A ladder of bounds on the lowest ¹Ag and ³B₃u levels of Li₂H₂⁶⁺ (square, R = 0.8 bohr)

Two electrons move in the continuum around fixed nuclei: Li(1), H(1), Li(2) and H(2) go round a square of side R, where R = 0.8. In atomic units Ĥ = h₁ + h₂ + 1/r₁₂, with h = −∇²/2 − 3/r_Li(1) − 1/r_H(1) − 3/r_Li(2) − 1/r_H(2). Energies omit the nuclear repulsion, 4·3/0.8 + 1/1.1314 + 9/1.1314 ≈ 23.839. The point group is D2h, with Li(1) at (0.57, 0, 0), H(1) at (0, 0.57, 0), Li(2) at (−0.57, 0, 0) and H(2) at (0, −0.57, 0). In each of the sectors ¹Ag (totally symmetric) and ³B₃u (transforming like x), the levels are E₀ ≤ E₁ ≤ …, with each multiplet counted once. Enclose E₀.

Bounds are rounded outwards (lower ones and ρ down, upper ones up). Percentage gaps come from the printed numbers.

The simplest bound unites the centres. With the hydrogen-like g_A = −∇²/2 − 8/r_A, h = (3/8)g_Li(1) + (1/8)g_H(1) + (3/8)g_Li(2) + (1/8)g_H(2), so dropping the repulsion and filling each g's shells gives at least −64 for singlets (1s²) and −40 for triplets (1s 2s). The states of h below −1.56 are counted by the eigenvalues above 1 of its Birman–Schwinger kernel. Expanding that in 2024 Sturmians, with a bound on the rest, shows that eigenvalue number 30 is at most 0.963, so there are only 29: 7×ag + 5×b₃u + 5×b₂u + 5×b₁u + 2×b₁g + 2×b₂g + 2×b₃g + au. Gaussian orbitals |i⟩ approximate those, and 4×ag + b₁g + 2×b₂u + b₂g + 2×b₃u + b₃g + b₁u more allow for correlation. Bounds on their residuals prove h ≥ Σ eᵢ|i⟩⟨i| − 1.56(1 − P), where P projects on all 41. These are the main ones used below, with their radius about the centre of charge, their mean inverse distance from each kind of centre (which shows where they sit) and their e:

orbital | √⟨r²⟩ | ⟨1/r_Li(1)⟩ | ⟨1/r_H(1)⟩ | e
1ag | 0.651 | 1.96 | 1.45 | −10.532
1b₃u | 0.773 | 2.17 | 1.19 | −8.653
2ag | 1.1 | 1.31 | 1.18 | −4.486
3ag | 1.5 | 0.86 | 0.82 | −4.262
2b₃u | 1.8 | 0.82 | 0.65 | −3.474
4ag | 1.6 | 0.71 | 0.78 | −3.185
3b₃u | 2.2 | 0.56 | 0.55 | −2.114

¹Ag has 11·12/2 (ag⊗ag) + 7·8/2 (b₃u⊗b₃u) + 7·8/2 (b₂u⊗b₂u) + 6·7/2 (b₁u⊗b₁u) + 3·4/2 (b₁g⊗b₁g) + 3·4/2 (b₂g⊗b₂g) + 3·4/2 (b₃g⊗b₃g) + 1·2/2 (au⊗au) = 162 configurations. ³B₃u has 11·7 (ag⊗b₃u) + 7·3 (b₂u⊗b₁g) + 6·3 (b₁u⊗b₂g) + 3·1 (b₃g⊗au) = 119 configurations. Without repulsion a configuration has its bare energy, the sum of its e. A state with an electron outside P is only known to lie above −10.532 − 1.56 = −12.092, a ceiling on every bound from these orbitals. Bazley's projection restores part of the repulsion: by Cauchy–Schwarz, 1/r₁₂ is at least the operator that is (Q r₁₂ Q)⁻¹ on a set Q of configurations and 0 elsewhere, so that replacement lowers every level.

Alone in Q, a configuration is lifted by 1/⟨r₁₂⟩, which is less than its true ⟨1/r₁₂⟩, while the others stay at their bare energies. The lowest few are:

sector | configuration | bare | ⟨r₁₂⟩ | bare + 1/⟨r₁₂⟩ | ⟨1/r₁₂⟩
¹Ag | (1ag)² | −10.532 − 10.532 = −21.064 | 0.8407 | −19.87 | 1.57
¹Ag | (1b₃u)² | −8.653 − 8.653 = −17.306 | 0.9751 | −16.28 | 1.52
¹Ag | 1ag 2ag | −10.532 − 4.486 = −15.018 | 1.143 | −14.14 | 1.24
¹Ag | 1ag 3ag | −10.532 − 4.262 = −14.794 | 1.505 | −14.13 | 0.902
¹Ag | 1ag 4ag | −10.532 − 3.185 = −13.717 | 1.607 | −13.09 | 0.750
³B₃u | 1ag 1b₃u | −10.532 − 8.653 = −19.185 | 1.163 | −18.33 | 0.963
³B₃u | 1ag 2b₃u | −10.532 − 3.474 = −14.006 | 1.785 | −13.45 | 0.666
³B₃u | 1b₃u 2ag | −8.653 − 4.486 = −13.139 | 1.347 | −12.40 | 0.904
³B₃u | 1b₃u 3ag | −8.653 − 4.262 = −12.915 | 1.586 | −12.28 | 0.762
³B₃u | 1ag 3b₃u | −10.532 − 2.114 = −12.646 | 2.157 | −12.18 | 0.547

With Q made of all configurations of the lowest orbitals (49 s in all), each sector's first two levels are bounded as follows:

orbitals | size of Q in ¹Ag | E₀ ≥ | E₁ ≥ | size of Q in ³B₃u | E₀ ≥ | E₁ ≥
1 | 1 | −19.875 | −17.306 | 0 | −19.185 | −14.006
2 | 2 | −19.810 | −16.171 | 1 | −18.326 | −14.006
3 | 3 | −19.799 | −16.169 | 1 | −18.326 | −14.006
4 | 4 | −19.793 | −16.168 | 1 | −18.326 | −14.006
6 | 9 | −19.761 | −16.120 | 3 | −18.295 | −14.006
9 | 13 | −19.755 | −16.092 | 8 | −18.287 | −13.433
13 | 22 | −19.750 | −16.091 | 12 | −18.287 | −13.432
29 | 83 | −19.737 | −16.070 | 57 | −18.278 | −13.412
35 | 118 | −19.700 | −16.024 | 89 | −18.260 | −13.403
41 | 162 | −19.668 | −15.957 | 119 | −18.246 | −13.379

For a normalized ψ of K symmetrized correlated Gaussians, λ = ⟨Ĥ⟩ is an upper bound and r = (Ĥ − λ)ψ is the residual. If λ < ρ ≤ E₁, then (Ĥ − E₀)(Ĥ − ρ) ≥ 0, which gives Temple's E₀ ≥ λ − ‖r‖²/(ρ − λ). Even with half its kinetic energy, h is certified to stay above −15.3. So with T the electrons' kinetic energy and any s > 0, Ĥ + c ≥ (T + s)/2 for c = 30.6 + s/2. Dividing the product by Ĥ + c discounts the residual's short wavelengths, and gives the weighted bound E₀ ≥ λ − μ(ρ + c)/(ρ − λ) for a certified μ ≥ 2⟨r|(T + s)⁻¹|r⟩. Both norms are rounded up far enough to cover the rounding of λ.

¹Ag has ρ = −15.957, s = 5 and c = 33.1:

K | λ | ‖r‖² | μ | Temple's bound | weighted bound | seconds
2 | −19.339 | 36.0 | 0.495 | −30.0 | −21.849 | 0.2
4 | −19.502 | 25.4 | 0.218 | −26.67 | −20.557 | 0.3
8 | −19.585 | 16.2 | 0.0608 | −24.06 | −19.873 | 0.7
16 | −19.6056 | 8.40 | 0.0115 | −21.91 | −19.6597 | 1.6
32 | −19.60966 | 3.73 | 0.00146 | −20.64 | −19.61652 | 4.1
64 | −19.610165 | 1.55 | 0.000154 | −20.035 | −19.610888 | 11
128 | −19.6102169 | 0.606 | 1.48×10⁻⁵ | −19.777 | −19.6102864 | 39

In the last row ρ − λ = 3.6532169, so the weighted bound subtracts 1.48×10⁻⁵·17.143/3.6532169 ≤ 0.0000695.

³B₃u has ρ = −13.379, s = 5 and c = 33.1:

K | λ | ‖r‖² | μ | Temple's bound | weighted bound | seconds
2 | −18.014 | 47.8 | 0.446 | −28.4 | −19.912 | 0.1
4 | −18.167 | 27.9 | 0.134 | −24.00 | −18.719 | 0.2
8 | −18.216 | 20.9 | 0.0399 | −22.54 | −18.379 | 0.5
16 | −18.2311 | 8.60 | 0.00699 | −20.01 | −18.2596 | 1
32 | −18.23361 | 3.74 | 0.000820 | −19.005 | −18.23695 | 2.7
64 | −18.233896 | 1.23 | 7.44×10⁻⁵ | −18.488 | −18.234199 | 10
128 | −18.2339208 | 0.566 | 7.69×10⁻⁶ | −18.351 | −18.2339521 | 38

In the last row ρ − λ = 4.8549208, so the weighted bound subtracts 7.69×10⁻⁶·19.721/4.8549208 ≤ 0.0000313.

Here are the lower bounds together. In brackets is each one's gap to the best upper bound, relative to the ionization energy (the ion's ground energy, from a separate trial function, less this level's upper bound: −10.530 + 19.610 = 9.080 for ¹Ag, −10.530 + 18.233 = 7.703 for ³B₃u).

method | ¹Ag | ³B₃u
united centres | −64 (489%) | −40 (283%)
bare | −21.064 (16%) | −19.185 (12%)
Bazley, one configuration | −19.875 (2.9%) | −18.326 (1.2%)
Bazley, 41 orbitals | −19.668 (0.64%) | −18.246 (0.16%)
Temple | −19.777 (1.8%) | −18.351 (1.5%)
weighted | −19.6102864 (0.00077%) | −18.2339521 (0.00041%)
E₀ ∈ | [−19.6102864, −19.6102169] | [−18.2339521, −18.2339208]

³B₃u − ¹Ag is in [1.3762648, 1.3763656], and the first row whose bound on ³B₃u proves that order is "bare". Adding at least 23.838 for the centres puts ¹Ag above 4.227, at least 13.227 above separated ground-state Li²⁺ + Li²⁺ + H⁺ + H⁺ (−9/2 − 9/2 = −9). Adding at least 23.838 for the centres puts ³B₃u above 5.604, at least 14.604 above separated ground-state Li²⁺ + Li²⁺ + H⁺ + H⁺. The lowest triplet is ³B₃u, as the same methods give ³B₂u ≥ −15.562, ³B₁u ≥ −14.899, ³Ag ≥ −14.082 and at least −13.691 in every other sector. The last trial functions have these means, which are not bounds (Σ runs over the electrons, and equivalent centres are averaged):

state | kinetic energy | r₁₂ | 1/r₁₂ | Σ1/r_Li(1) | Σ1/r_H(1)
¹Ag | 7.893 | 0.941 | 1.347 | 3.856 | 2.858
³B₃u | 10.622 | 1.20 | 0.932 | 4.098 | 2.601